Three lower bounds compared for a three-term power-law potential in five dimensions

(a) A particle in five dimensions has H = −∇² + V with V = r²/10 + r/2 − 6/r (ħ²/2m = 1). E₀ is its lowest energy with angular momentum ℓ = 1. Bound E₀ by a solvable potential, by a factorization and by Temple's inequality.
(b) As in (a), with V = 2r² + r/2 − 6/r.

Bounds are rounded outwards (lower ones down, upper ones up), and energy variances are rounded up. Gaps, percentages and ratios of misses come from the rounded numbers as printed.

(a) Writing ψ = rYf(r), with Y a spherical harmonic, makes f a radial function in 7 dimensions, with ∇²f = f″ + 6f′/r and weight r⁶.

The Coulomb potential V₀ = −9/r has levels eₙ = −81/(4(n + 3)²). Since
  r(V − V₀ − 23/8) = r³/10 + r²/2 − 23r/8 + 3 = (r − 2)²(r/10 + 119/320) + (169/320)(r − 22/13)² ≥ 0
min–max gives E₀ ≥ −9/4 + 23/8 = 5/8.

For real W(r), integrating ‖f′ + Wf‖² by parts gives H = A†A + U, with A = d/dr + W and U = V + div W − W², where div W = W′ + 6W/r (it is enough to treat f that vanish near r = 0). As A†A ≥ 0, E₀ ≥ inf U, and a number lies under U if the difference can be written with no negative term. With W = br + a, U = (1/10 − b²)r² + (1/2 − 2ab)r + 7b − a² + (6a − 6)/r, and inf U is largest near a = 1.00 and b = 0.287. For W = 23r/80 + 1,
  div W = 161/80 + 6/r and W² = 529r²/6400 + 23r/40 + 1
  U = 111r²/6400 − 3r/40 + 81/80
  U − 2757/2960 = 111r²/6400 − 3r/40 + 3/37 = (111/6400)(r − 80/37)² ≥ 0
so E₀ ≥ 2757/2960 > 0.9314.

Let E₁ be the next level in this sector. The Coulomb potential V₀ = −12/r has levels eₙ = −36/(n + 3)². Since
  r(V − V₀ − 17/4) = r³/10 + r²/2 − 17r/4 + 6 = (1/10)r(r − 5/2)² + (r − 39/16)² + 15/256 ≥ 0
min–max gives E₁ ≥ −9/4 + 17/4 = 2. If E₁ ≥ ρ, then (H − E₀)(H − ρ) ≥ 0, so a state of mean energy η < ρ and variance σ² gives Temple's bounds η − σ²/(ρ − η) ≤ E₀ ≤ η.

For f = (1 + 2r)φ with φ = e^(−2r), (H − 1)f = (r³/5 + 11r²/10 − 19r/2 + 15 − 6/r)φ. Averaging over the normalized φ², ⟨rⁿ⁺¹⟩/⟨rⁿ⟩ = (n + 7)/4, so ⟨1/r²⟩ = 8/15, ⟨1/r⟩ = 2/3, ⟨r⟩ = 7/4, ⟨r²⟩ = 7/2, ⟨r³⟩ = 63/8, ⟨r⁴⟩ = 315/16, ⟨r⁵⟩ = 3465/64 and ⟨r⁶⟩ = 10395/64. Then
  ‖f‖² = ⟨4r² + 4r + 1⟩ = 14 + 7 + 1 = 22
  (f, (H − 1)f) = ⟨2r⁴/5 + 12r³/5 − 179r²/10 + 41r/2 + 3 − 6/r⟩ = 63/8 + 189/10 − 1253/20 + 287/8 + 3 − 4 = −1
  ‖(H − 1)f‖² = ⟨r⁶/25 + 11r⁵/25 − 259r⁴/100 − 149r³/10 + 2417r²/20 − 1491r/5 + 339 − 180/r + 36/r²⟩ = 2079/320 + 7623/320 − 16317/320 − 9387/80 + 16919/40 − 10437/20 + 339 − 120 + 96/5 = 421/320
so η = 1 + (−1)/22 = 21/22 and σ² = (421/320)/22 − (1/22)² < 0.0578. Thus E₀ ≥ 21/22 − 0.0578/(2 − 21/22) > 0.8992.

So 0.9314 ≤ E₀ ≤ 0.9546, a gap of 0.89% of the kinetic energy (2.61). Numerically (uncertified) E₀ ≈ 0.93937. On the same scale the lower bounds 0.6250, 0.9314 and 0.8992 miss it by 12%, 0.31% and 1.5%, and the upper by 0.58%. Here the factorization comes 0.04017/0.00797 ≈ 5.0 times closer than Temple's inequality.

(b) The isotonic potential V₀ = 49r²/25 − 84/(25r²) has levels eₙ = (7/5)(4n + 27/5). Since
  r²(V − V₀ + 17/8) = r⁴/25 + r³/2 + 17r²/8 − 6r + 84/25 = (r − 1)²(r²/25 + 29r/50 + 791/250) + (81/1000)(r − 14/9)² ≥ 0
min–max gives E₀ ≥ 189/25 − 17/8 = 1087/200.

With W = br + a, U = (2 − b²)r² + (1/2 − 2ab)r + 7b − a² + (6a − 6)/r, and inf U is largest near a = 1.00 and b = 1.16. For W = 7r/6 + 1,
  div W = 49/6 + 6/r and W² = 49r²/36 + 7r/3 + 1
  U = 23r²/36 − 11r/6 + 43/6
  U − 117/20 = 23r²/36 − 11r/6 + 79/60 = (23/36)(r − 33/23)² + 1/690 ≥ 0
so E₀ ≥ 117/20 = 5.85.

The isotonic potential V₀ = 49r²/25 − 84/(25r²) has levels eₙ = (7/5)(4n + 27/5). Since
  r²(V − V₀ + 11/5) = r⁴/25 + r³/2 + 11r²/5 − 6r + 84/25 = (r − 1)²(r²/25 + 29r/50 + 83/25) + 3r/50 + 1/25 ≥ 0
min–max gives E₁ ≥ 329/25 − 11/5 = 274/25 > 32/3.

For f = φ = e^(−5r/2), (H + 25/4)f = (2r² + r/2 + 9/r)φ. Averaging over the normalized φ², ⟨rⁿ⁺¹⟩/⟨rⁿ⟩ = (n + 7)/5, so ⟨1/r²⟩ = 5/6, ⟨1/r⟩ = 5/6, ⟨r⟩ = 7/5, ⟨r²⟩ = 56/25, ⟨r³⟩ = 504/125 and ⟨r⁴⟩ = 1008/125. Then
  (f, (H + 25/4)f) = ⟨2r² + r/2 + 9/r⟩ = 112/25 + 7/10 + 15/2 = 317/25
  ‖(H + 25/4)f‖² = ⟨4r⁴ + 2r³ + r²/4 + 36r + 9 + 81/r²⟩ = 4032/125 + 1008/125 + 14/25 + 252/5 + 9 + 135/2 = 8389/50
so η = −25/4 + 317/25 = 643/100 and σ² = 8389/50 − (317/25)² = 8747/1250. Thus E₀ ≥ 643/100 − (8747/1250)/(32/3 − 643/100) = 24293/5084 > 4.77.

So 5.85 ≤ E₀ ≤ 6.43, a gap of 8.8% of the kinetic energy (6.60). Numerically (uncertified) E₀ ≈ 5.959. On the same scale the lower bounds 5.43, 5.85 and 4.77 miss it by 8.0%, 1.7% and 18%, and the upper by 7.1%. Here the factorization comes 0.529/0.109 ≈ 4.9 times closer than the solvable potential.